Onsager's lower bound for Mt²²⁺

The meitnerium ion Mt²²⁺ has 87 electrons and a fixed nucleus, with H = Σᵢ(−½∇ᵢ² − 109/rᵢ) + W (continuum, nonrelativistic, atomic units), where W sums 1/rᵢⱼ over 3741 pairs. Bound its lowest energy E by replacing W with a one-electron potential.

Bounds are rounded outwards (lower ones down, upper ones up). Gaps and percentages come from the printed numbers.

The Hartree–Fock determinant [Xe] 4f¹⁴ 5d¹⁰ 5f⁹ ⁶H° gives E ≤ −38215. Its repulsion, 12590, is a spherical Hartree energy of 13141 less X = 551 for exchange and self-interaction. Dropping W leaves hydrogenic shells with 2, 8, 18, 32 and 27 electrons, so E ≥ −109²(2/2 + 8/8 + 18/18 + 32/32 + 27/50) ≥ −53940.

Smear each electron into a unit cloud ∝ exp(−|x − xᵢ|²/s²). By Newton's theorem two clouds repel by at most 1/rᵢⱼ, and the 87 clouds minus any screening charge σ have positive Coulomb energy, a square that we drop. If σ is a sum of Gaussians with charges q and radii a,

W ≥ Σᵢu(rᵢ) − D,  u(r) = Σq erf(r/√(a² + s²))/r − 1/(√(2π)s),  D = ΣΣqq′/√(π(a² + a′²)).

The electrons are now independent, so E is at least the sum of the 87 lowest levels of −½∇² − 109/r + u, less D. One Gaussian, with q = 69.6, a = 0.17 and s = 0.045, makes u = 69.6 erf(r/√0.030925)/r − 1/(0.045√(2π)) and D = 69.6²/(0.17√(2π)) ≤ 11367.89. Sturm counts bound the levels from below, per electron: 1s² −5504.00, 2s² −1063.69, 2p⁶ −1059.16, 3s² −294.40, 3p⁶ −286.52, 3d¹⁰ −269.59, 4s² −108.58, 4p⁶ −102.61, 4d¹⁰ −89.71, 4f¹⁴ −67.38, 5s² −61.88, 5p⁶ −59.23, 5d¹⁰ −53.88, 5f⁹ −45.62, so E ≥ −28595.92 − 11367.89 ≥ −39964.

Mean radii run from 0.014 to 0.66, so let each electron take, at each r, the allowed s that makes u largest. Each row refits the parameters (the first four rows start from the later ones), and its gap is measured from −38215.

Gaussians in σ | total charge | allowed widths | E ≥ | gap | gap/X | seconds
1 | 69.6 | 0.045 | −39964 | 1749 | 3.17 | 1
5 | 87.07 | 0.036 | −39308 | 1093 | 1.98 | 1
4 | 87.1 | 0.022, 0.072 | −38941 | 726 | 1.32 | 1
5 | 86.8 | 0.016, 0.04, 0.1 | −38846 | 631 | 1.15 | 2
1 | 68.3 | all | −39659 | 1444 | 2.62 | 0.8
2 | 81.3 | all | −38862 | 647 | 1.17 | 1
3 | 85.9 | all | −38764 | 549 | 0.996 | 3
4 | 86.6 | all | −38750 | 535 | 0.971 | 3
5 | 86.8 | all | −38748 | 533 | 0.967 | 4

Of the first row's gap, more Gaussians alone remove 38%, free widths alone 17%, and both 70%.

With the single width 0.036, (q, a) = (0.77, 0.036), (4.1, 0.044), (13.1, 0.078), (33, 0.19), (36.1, 0.5) gives D ≤ 12504.02 and, per electron, the lower bounds 1s² −5412.17, 2s² −1006.01, 2p⁶ −992.65, 3s² −284.34, 3p⁶ −273.24, 3d¹⁰ −248.23, 4s² −97.34, 4p⁶ −91.37, 4d¹⁰ −78.96, 4f¹⁴ −60.58, 5s² −43.21, 5p⁶ −40.55, 5d¹⁰ −35.37, 5f⁹ −28.58, so E ≥ −26803.94 − 12504.02 ≥ −39308.

The last row's (q, a) = (1.5, 0.013), (4.8, 0.034), (13.8, 0.082), (32.2, 0.2), (34.5, 0.5) gives D ≤ 12959.17 (the unrounded sum of self-energies near 69.0, 270, 927, 2068, 950 and cross terms near 223, 281, 272, 117, 842, 860, 373, 2320, 1060, 2328). At a few radii, with one term for each Gaussian and the smeared electron's self-energy last, adding the terms as rounded:

r | best s | u(r) | screened charge 109 − ru
0.01 | 0.0099 | 92 + 149 + 188 + 181 + 78 − 40 = 648 | 102.5
0.02 | 0.013 | 66 + 135 + 184 + 181 + 78 − 31 = 613 | 96.7
0.05 | 0.021 | 29.9 + 88.6 + 164.6 + 177.0 + 77.5 − 19.0 = 518.6 | 83.1
0.1 | 0.034 | 15.0 + 47.8 + 122.7 + 165.6 + 76.7 − 11.7 = 416.1 | 67.4
0.2 | 0.057 | 7.5 + 24.0 + 68.7 + 133.0 + 73.5 − 7.0 = 299.7 | 49.1
0.5 | 0.14 | 3.00 + 9.60 + 27.60 + 64.16 + 57.05 − 2.85 = 158.56 | 29.7
1 | 0.32 | 1.50 + 4.80 + 13.80 + 32.19 + 33.91 − 1.25 = 84.95 | 24.1

Its lowest levels, beside those of the bare nucleus:

subshell | electrons | −109²/2n² | level ≥ | running sum
1s | 2 | −5941 | −5307.30 | −10614.60
2s | 2 | −1485 | −975.64 | −12565.88
2p | 6 | −1485 | −952.11 | −18278.54
3s | 2 | −660 | −276.98 | −18832.50
3p | 6 | −660 | −264.53 | −20419.68
3d | 10 | −660 | −240.63 | −22825.98
4s | 2 | −371 | −91.49 | −23008.96
4p | 6 | −371 | −85.28 | −23520.64
4d | 10 | −371 | −73.43 | −24254.94
4f | 14 | −371 | −56.71 | −25048.88
5s | 2 | −238 | −35.87 | −25120.62
5p | 6 | −238 | −33.08 | −25319.10
5d | 10 | −238 | −27.92 | −25598.30
5f | 9 | −238 | −21.17 | −25788.83

So E ≥ −25788.83 − 12959.17 ≥ −38748, and the gap of 533 is 1.4% of the upper bound's size and 4.2% of the repulsion. Deleting each Gaussian in turn, without refitting, costs 71, 342, 1292, 2706 and 1061.

Evaluating each step in the determinant splits the gap (uncertified):

source | first row | last row
smearing | 697 | 233
square: clouds about their spherical mean | 423 | 296
square: that mean minus σ | 551 | 1
the rest: orbital relaxation, mesh and rounding | 78 | 3

The hole energy, u minus the potential of σ, stands in for exchange. Per electron:

orbital | ⟨r⟩ | s there | exchange | hole energy | ratio
1s | 0.014 | 0.011 | −38.6 | −58.4 | 1.5
2s | 0.058 | 0.023 | −16.4 | −28.3 | 1.7
2p | 0.048 | 0.021 | −16.3 | −31.4 | 1.9
3s | 0.14 | 0.043 | −8.67 | −15.6 | 1.8
3p | 0.13 | 0.041 | −8.55 | −16.5 | 1.9
3d | 0.11 | 0.036 | −8.44 | −17.4 | 2.1
4s | 0.29 | 0.079 | −4.77 | −8.75 | 1.8
4p | 0.29 | 0.079 | −4.62 | −8.93 | 1.9
4d | 0.28 | 0.076 | −4.38 | −9.08 | 2.1
4f | 0.26 | 0.071 | −4.02 | −9.19 | 2.3
5s | 0.57 | 0.16 | −2.42 | −4.55 | 1.9
5p | 0.58 | 0.16 | −2.28 | −4.50 | 2.0
5d | 0.61 | 0.17 | −1.97 | −4.29 | 2.2
5f | 0.66 | 0.19 | −1.63 | −3.86 | 2.4

Summed over the determinant's electrons, hole energies overshoot exchange by 40, 114, 151, 153 and 61 in shells n = 1, 2, 3, 4 and 5. The gap is 27 times the 5f orbital's binding energy, 19.9, far too coarse for ionization energies.